Weighted Anderson clusters for the spin-1 Heisenberg chain with three-site exchange

Each site n ∈ ℤ has a spin Sₙ of length 1 (ħ = 1), and

H = Σₙ [Sₙ·Sₙ₊₁ + 0.05 {Sₙ·Sₙ₊₁, Sₙ₊₁·Sₙ₊₂}],

where braces are an anticommutator. Bound the ground-state energy per site, e, by sharing each coupling among its copies in a finite cluster, equally and then optimally.

Gaps come from the printed, rounded bounds.

If the translates of K add up to H, then e is at least K's lowest level. All bounds are verified and rounded outwards. On S₁S₂S₃, equal shares give

K = (1/2) (S₁·S₂ + S₂·S₃) + (1/20) {S₁·S₂, S₂·S₃}.

For total spin 1, with S₁ + S₂ of length 0, 1 or 2, the matrix is [[−1, 7√3/30, 0], [7√3/30, −7/10, √15/12], [0, √15/12, −2/5]]. The sectors of K begin at −0.9 for total spin 0 (1 multiplet), −(29 + √569)/40 ≈ −1.3213 for 1 (3), −0.55 for 2 (2) and 1.1 for 3 (1). So e ≥ −1.322.

On S₁…S₅, equal shares give

K = (1/4) (S₁·S₂ + S₂·S₃ + S₃·S₄ + S₄·S₅) + (1/60) ({S₁·S₂, S₂·S₃} + {S₂·S₃, S₃·S₄} + {S₃·S₄, S₄·S₅}).

The lowest sectors of K begin at −1.154 for total spin 0 (6 multiplets), −1.3024 for 1 (15), −1.007 for 2 (15) and −0.578 for 3 (10). So e ≥ −1.303.

The lowest multiplet has ⟨S₁·S₂⟩ = −1.67, ⟨S₂·S₃⟩ = −1.23, ⟨S₃·S₄⟩ = −1.23 and ⟨S₄·S₅⟩ = −1.67; ⟨{S₁·S₂, S₂·S₃}⟩ = 3.17, ⟨{S₂·S₃, S₃·S₄}⟩ = 2.30 and ⟨{S₃·S₄, S₄·S₅}⟩ = 3.17. To first order, moving part of a positive coupling to a copy with a higher mean raises the level. Optimizing and rounding gives

K = 0.18 S₁·S₂ + 0.32 S₂·S₃ + 0.32 S₃·S₄ + 0.18 S₄·S₅ + 0.02 {S₁·S₂, S₂·S₃} + 0.01 {S₂·S₃, S₃·S₄} + 0.02 {S₃·S₄, S₄·S₅}.

The lowest sectors of K begin at −1.181 for total spin 0, −1.26901 for 1, −1.069 for 2 and −0.768 for 3. So e ≥ −1.270. This cluster's −1.269 in the table below uses the shares before rounding.

Matrix-product states of bond dimension χ give e ≤ −1.184 (χ = 2), −1.215 (χ = 4), −1.234 (χ = 8), −1.2354 (χ = 16) and −1.2356 (χ = 32 to 48). The table has each cluster's lower bound with equal shares, that level's total spin, and the bound with optimized shares. A gap is the distance to −1.2356 as a fraction of |e| ≈ 1.2356.

cluster | states | equal shares | total spin | gap | optimized | gap | time
S₁S₂S₃ | 27 | −1.322 | 1 | 7.0% | −1.322 | 7.0% | 0.01 s
S₁…S₄ | 81 | −1.409 | 0 | 14% | −1.322 | 7.0% | 0.01 s
S₁…S₅ | 243 | −1.303 | 1 | 5.5% | −1.269 | 2.7% | 0.04 s
S₁…S₆ | 729 | −1.326 | 0 | 7.3% | −1.269 | 2.7% | 0.2 s
S₁…S₇ | 2187 | −1.284 | 1 | 3.9% | −1.253 | 1.4% | 0.4 s
S₁…S₈ | 6561 | −1.294 | 0 | 4.7% | −1.252 | 1.3% | 2 s
S₁…S₉ | 19683 | −1.273 | 1 | 3.0% | −1.2450 | 0.76% | 3 s

So −1.2450 ≤ e ≤ −1.2356. The lower bound comes from the row S₁…S₉, by a separate certificate that is not printed. Optimized, S₁…S₅ already beats the −1.273 of nine spins with equal shares. On S₁…S₇ optimizing gains 0.031. With the rest kept equal, reweighting Sₙ·Sₙ₊₁ alone recovers over 99.9% of the unrounded gain; {Sₙ·Sₙ₊₁, Sₙ₊₁·Sₙ₊₂} alone, 78% (separate gains need not add up).

On S₁…S₉, the rounded shares below, listed from left to right, prove e ≥ −1.248. This cluster's −1.2450 in the table above uses the shares before rounding. At the optimum, some state of the lowest level gives all copies of a term one mean. The means are uncertified.

term | copies' means at equal shares | new shares | common mean at the optimum | trial state
Sₙ·Sₙ₊₁ | −1.71, −1.16, −1.46, −1.35, −1.35, −1.46, −1.16, −1.71 | 0.04, 0.11, 0.15, 0.2, 0.2, 0.15, 0.11, 0.04 | −1.404 | −1.396
{Sₙ·Sₙ₊₁, Sₙ₊₁·Sₙ₊₂} | 3.08, 2.65, 3.12, 2.87, 3.12, 2.65, 3.08 | 0.01, 0, 0.01, 0.01, 0.01, 0, 0.01 | 3.178 | 3.207

Periodic rings have the uncertified energies per site −1.2518 for 8 sites (below [−1.2450, −1.2356]), −1.2169 for 9 (above) and −1.2447 for 10 (inside).

With coupling J on {Sₙ·Sₙ₊₁, Sₙ₊₁·Sₙ₊₂}, the cluster S₁…S₅ has these rounded best shares. The upper bounds use χ ≤ 16.

J | equal-share bound | shares of Sₙ·Sₙ₊₁ | {Sₙ·Sₙ₊₁, Sₙ₊₁·Sₙ₊₂} | e ≥ | e ≤
0.025 | −1.378 | 0.18, 0.32, 0.32, 0.18 | 0.02, −0.015, 0.02 | −1.352 | −1.317
0.075 | −1.235 | 0.2, 0.3, 0.3, 0.2 | 0.05, −0.025, 0.05 | −1.195 | −1.157
0.1 | −1.178 | 0.2, 0.3, 0.3, 0.2 | 0.05, 0, 0.05 | −1.119 | −1.086
0.15 | −1.108 | 1/6, 1/3, 1/3, 1/6 | 0.05, 0.05, 0.05 | −1.016 | −1.004